54 bosons on Haldane's sphere at 2l = 15 with V₀ repulsion

N = 54 bosons share the 16 orbitals of one Landau level on a sphere, a finite shell with l = 15/2. That is one flux quantum below the value 2l = (1/3) N − 2 of the Read–Rezayi ν = 3 state. With n_m the number of pairs of angular momentum 2l − m (m even), and Haldane's pseudopotentials V_m as coefficients,
H = n₀.
Bound the ground-state energy E.

Bounds are rounded outwards (lower ones down, upper ones up), and the certificate's constant down. Gaps come from the printed numbers.

The 8 numbers n_m ≥ 0 sum to 1431. Spread evenly over the pair states they give 326.18, the mean energy of all 5.7×10¹⁴ states. The occupations 6 0 0 0 21 0 0 0 0 0 0 21 0 0 0 6 of the L_z orbitals give E ≤ 199.42. An unrestricted condensate (90 ms) gives E ≤ 205.40. Gaps to the best upper bound are given as shares of the 126.76 gained below that mean.

Minimizing ⟨H⟩ over mean n_m, under conditions that every state obeys, bounds E from below. The rank-k density multipole has the square G_k = 54 + 2 Σ R_k(m) n_m ≥ 0, where the 6j symbol in R_k(m) = 16(−1)^m{15/2 15/2 15−m; 15/2 15/2 k} makes it a polynomial in x = (15 − m)(16 − m)/127.5 − 1: R₁ = x, R₂ = (255 x² + 2 x − 85)/168.
The G_k with k ≤ 2 leave the bound at the trivial 0.
With G₁, …, G₃ alone, the minimum 115.08 has n₀ ≈ 115.08, n₂ ≈ 648.28, n₈ ≈ 514.41 and n₁₀ ≈ 153.23, where R₃ ≈ 0.470, −0.464, 0.414, 0.045 and G₁ = G₂ = G₃ = 0. Dually, with rounded multipliers, every V_m ≥ 0.1048 + 0.4153 R₁ + 0.5281 R₂ + 0.3541 R₃, and Σ R_k n_m ≥ −27, so E ≥ 1431·0.1048 − 27·1.2975 ≥ 114.93.
With G₁, …, G₄ alone, the minimum 160.53 has n₀ ≈ 160.537, n₂ ≈ 508.39, n₆ ≈ 357.83, n₈ ≈ 276.70 and n₁₄ ≈ 127.55, where R₄ ≈ 0.282, −0.237, 0.119, −0.368, 0.843 and G₁ = G₂ = G₃ = G₄ = 0. Dually, again with rounded multipliers, every V_m ≥ 0.1375 + 0.3838 R₁ + 0.4624 R₂ + 0.3541 R₃ + 0.1428 R₄, so E ≥ 1431·0.1375 − 27·1.3431 ≥ 160.49.
With G₁, …, G₅ alone, the minimum 164.67 has n₀ ≈ 164.67, n₂ ≈ 490.71, n₆ ≈ 478.45, n₈ ≈ 40.66, n₁₀ ≈ 97.98 and n₁₂ ≈ 158.52, where R₅ ≈ 0.148, 0.148, −0.364, 0.009, 0.437, 0.045 and G₁ = G₂ = G₃ = G₄ = G₅ = 0.
With G₁, …, G₁₀ alone, the minimum 164.86 has n₀ ≈ 164.86, n₂ ≈ 488.90, n₄ ≈ 7.44, n₆ ≈ 461.43, n₈ ≈ 63.58, n₁₀ ≈ 80.81 and n₁₂ ≈ 163.98, where R₉ ≈ 0.002, 0.124, 0.343, −0.311, 0.322, −0.364, 0.376 and G₁ = G₂ = G₃ = G₄ = G₅ = G₉ = 0.
Each row gives the bound, and the multipole that its minimum violates most, both from unrounded n_m.
conditions | E ≥ | gap | worst multipole | time
G_k, k ≤ 2 | 0.00 | 157% | G₃ = −1270 | <1 ms
G_k, k ≤ 3 | 115.08 | 67% | G₄ = −674 | <1 ms
G_k, k ≤ 4 | 160.53 | 31% | G₅ = −199 | <1 ms
G_k, k ≤ 5 | 164.67 | 27% | G₉ = −47 | <1 ms
G_k, k ≤ 6 | 164.67 | 27% | G₉ = −47 | 1 ms
G_k, k ≤ 8 | 164.67 | 27% | G₉ = −47 | 1 ms
G_k, k ≤ 10 | 164.86 | 27% | all ≥ 0 | 2 ms

A rounded certificate for the full linear program subtracts
0.1834 G₁ + 0.2165 G₂ + 0.18 G₃ + 0.1003 G₄ + 0.038 G₅ + 0.0041 G₉
from H, leaving the constant −39.004200 and pair energies ≥ 0.142404. So E ≥ 1431·0.142404 − 39.004200 ≥ 164.77. The best trial state's excess of 34.65 over that sits, by unrounded values, in G₂ (28%), G₃ (21%), G₁ (19%), G₄ (17%) and G₅ (9%), with the other 6% in smaller terms. The unrounded certificate, which isn't printed, proves the stronger 164.86.

In all, 164.86 ≤ E ≤ 199.42, with the lower bound from the unrounded certificate.

The mean n_m at each optimum, and the structure factor from all the unrounded n_m (uncertified):
m | x | spread evenly | linear program | best trial
0 | 0.88 | 326.18 | 164.86 | 199.41
2 | 0.43 | 284.10 | 488.90 | 416.01
4 | 0.04 | 242.01 | 7.44 | 146.69
6 | −0.29 | 199.92 | 461.43 | 260.19
8 | −0.56 | 157.83 | 63.58 | 214.07
10 | −0.76 | 115.74 | 80.81 | 56.85
12 | −0.91 | 73.65 | 163.98 | 94.09
14 | −0.98 | 31.57 | 0 | 43.69
G_k/54 for k = 1, …, 12, linear program: 0, 0, 0, 0, 0, 6.95, 15.29, 2.04, 0, 1.58, 6.52, 7.58.
Best trial: 0.65, 0.83, 0.74, 1.11, 1.57, 8.12, 6.92, 3.93, 4.42, 2.47, 3.44, 6.03.

Adding ⟨H⟩ ≤ 199.42 and extremizing each quantity proves that every ground state has 289.32 ≤ ⟨n₂⟩ ≤ 530.30, ⟨G₆⟩ ≤ 779.12 and G₁ ≤ 187.4. As L(L + 1) = 63.75 G₁, its angular momentum is L ≤ 108, out of a possible 405.